Anharmonic zero-point energy of bromostibine

In dimensionless normal coordinates q ∈ ℝ⁶, without rotational and Coriolis terms, model bromostibine (SMILES [Br][SbH2]) by H = Σωᵢ(pᵢ² + qᵢ²)/2 + V₃ + V₄ + 2Σqᵢ⁶, with pᵢ = −i∂ᵢ. In cm⁻¹, ω₁ = 1924 (Sb–H stretch), ω₂ = 1918 (Sb–H stretch), ω₃ = 839 (bend), ω₄ = 603 (bend), ω₅ = 583 (bend) and ω₆ = 240 (Sb–Br stretch), and

V₃ = −379q₁²q₂ + 258q₁q₄q₅ − 127q₂³ + 49q₂q₃² + 125q₂q₄² + 136q₂q₅² − 9.7q₃³ + 17q₃q₅² − 8.2q₄³ − 14(q₄²q₆ + q₅²q₆) − 29q₄q₅² − 8.8q₆³,
V₄ = 11(q₁⁴ + q₂⁴) + 66q₁²q₂² − 32q₁²q₃² − 38q₁²q₄² − 39q₁²q₅² − 0.37q₁²q₆² − 153q₁q₂q₄q₅ − 25q₂²q₃² − 35q₂²q₄² − 41q₂²q₅² + 0.8q₂²q₆² + 0.42q₃⁴ + 4q₃²q₄² + 1.8q₃²q₅² + 5.1q₄⁴ + 32q₄²q₅² + 0.71q₄²q₆² + 6.2q₅⁴ + 0.52q₅²q₆² + 0.46q₆⁴.

These are the leading terms, rounded, of a fit to B3LYP/def2-TZVPP gradients, and the sextic wall is added by hand. Bound the lowest eigenvalue E. All claims are about this model, not about experiment.

Bounds, including any figure marked "at least", are rounded outwards (lower ones down, upper ones up), and the threshold for t is rounded up. Widths and percentages come from the printed numbers.

The wall is needed. Without it, the potential along q = t(0, 1, 1, 0, 0, 0) is 1378.5t² − 87.7t³ − 13.58t⁴, negative beyond t = 7.36, so a wave packet moved out there has arbitrarily low energy.

The harmonic ground state has energy 3053.5, plus ¾(22 + 0.42 + 5.1 + 6.2 + 0.46) + ¼(66 − 32 − 38 − 39 − 0.37 − 25 − 35 − 41 + 0.8 + 4 + 1.8 + 32 + 0.71 + 0.52) = −0.5 from V₄ and 22.5 from the wall. So E ≤ 3075.5. At second order, V₃'s mean slopes lower this by 225²/3836 + 6.05²/1678 + 26.8²/1206 + 27.2²/480 = 15.36, and its three-quantum states by 14.28 (6.23 from q₁²q₂). The result, 3045.86, is no bound.

For polynomials Wᵢ(q), ‖(∂ᵢ + Wᵢ)ψ‖² ≥ 0 says that pᵢ² ≥ ∂ᵢWᵢ − Wᵢ². So E ≥ L if the potential plus Σωᵢ(∂ᵢWᵢ − Wᵢ²)/2 − L is a sum of squares. A semidefinite program finds W and Gram matrices of sizes 50 and 34, which are then made exact and checked. The slack is the distance from L to the best upper bound, 3046.21, relative to the 29.3 by which the harmonic state lies above that.

terms in Wᵢ | coefficients | L | slack | time
linear | 24 | 1684.7 | 4650% | 1.0 s
linear, and qᵢ², qᵢ³ | 34 | 2285.1 | 2600% | 1.0 s
any quadratic (without qᵢ³) | 92 | 2229.8 | 2790% | 1.4 s
cubic in qᵢ and one other mode | 132 | 2942.3 | 355% | 1.5 s
any cubic | 268 | 3034.2 | 41% | 3.2 s

Ritz's method gives E ≤ 3059.82 with up to 2 quanta (28 states), 3046.46 with up to 4 quanta (210 states), 3046.26 with up to 6 quanta (924 states) and 3046.21 with up to 10 quanta (8008 states).

The last certificate's largest terms are

W₁ ≈ 0.996q₁ − 0.132q₁q₂ + 0.071q₄q₅ − 0.02q₂q₄q₅
W₂ ≈ 0.993q₂ − 0.093 − 0.065q₂² − 0.059q₁²
W₃ ≈ 1.004q₃ + 0.035q₂q₃ − 0.028q₁²q₃ − 0.018q₂²q₃
W₄ ≈ 0.998q₄ + 0.1q₁q₅ + 0.099q₂q₄ − 0.044q₁q₂q₅
W₅ ≈ 0.993q₅ + 0.111q₂q₅ + 0.102q₁q₄ − 0.044q₁q₂q₄
W₆ ≈ 1.019q₆ − 0.079 − 0.032q₆² + 0.025q₆³

To first order, −379q₁²q₂ calls for 2·(−379)/5766 = −0.13 as the coefficient of q₁q₂ in W₁; the optimum has −0.13. The dual program is a relaxation: it minimizes the energy over moments of q that obey just these inequalities. The next table gives the fall in L when one Wᵢ alone is kept linear, and uncertified moments for linear W / cubic W / the best Ritz state.

mode | loss | ⟨q⟩ | ⟨q²⟩ | ⟨q⁴⟩
1 (1924) | 100 | 0 | 0.916 / 0.518 / 0.512 | 8.40 / 0.77 / 0.78
2 (1918) | 110 | −0.207 / 0.116 / 0.114 | 0.931 / 0.531 / 0.523 | 8.38 / 0.81 / 0.83
3 (839) | 5.0 | −0.033 / 0.007 / 0.007 | 0.757 / 0.506 / 0.500 | 5.75 / 0.77 / 0.74
4 (603) | 5.6 | 0.096 / 0.043 / 0.041 | 1.449 / 0.498 / 0.490 | 21.00 / 0.76 / 0.71
5 (583) | 4.7 | 0 | 1.488 / 0.498 / 0.490 | 22.20 / 0.76 / 0.71
6 (240) | 3.4 | 0.183 / 0.099 / 0.092 | 0.579 / 0.487 / 0.476 | 0.65 / 0.71 / 0.66

Of the first row's slack, the second row (one-mode terms) removes 44%, and the fourth (those and pairs of modes) 92%. For this model of bromostibine, 3034.2 ≤ E ≤ 3046.21, a width of 0.39% of E. The harmonic value 3053.5 is too high by at least 7.2, and the second-order one is not excluded. With the wall raised from 2, the same methods give [3061, 3086] (width 25) at 6 and [3139, 3190] (width 51) at 20.

Gaps and ratios use the printed bounds unless stated. Intermediate decimals and uncertified values are each rounded from full precision. The final lower bound is the row 'any cubic', and needs its whole certificate, not just the terms printed.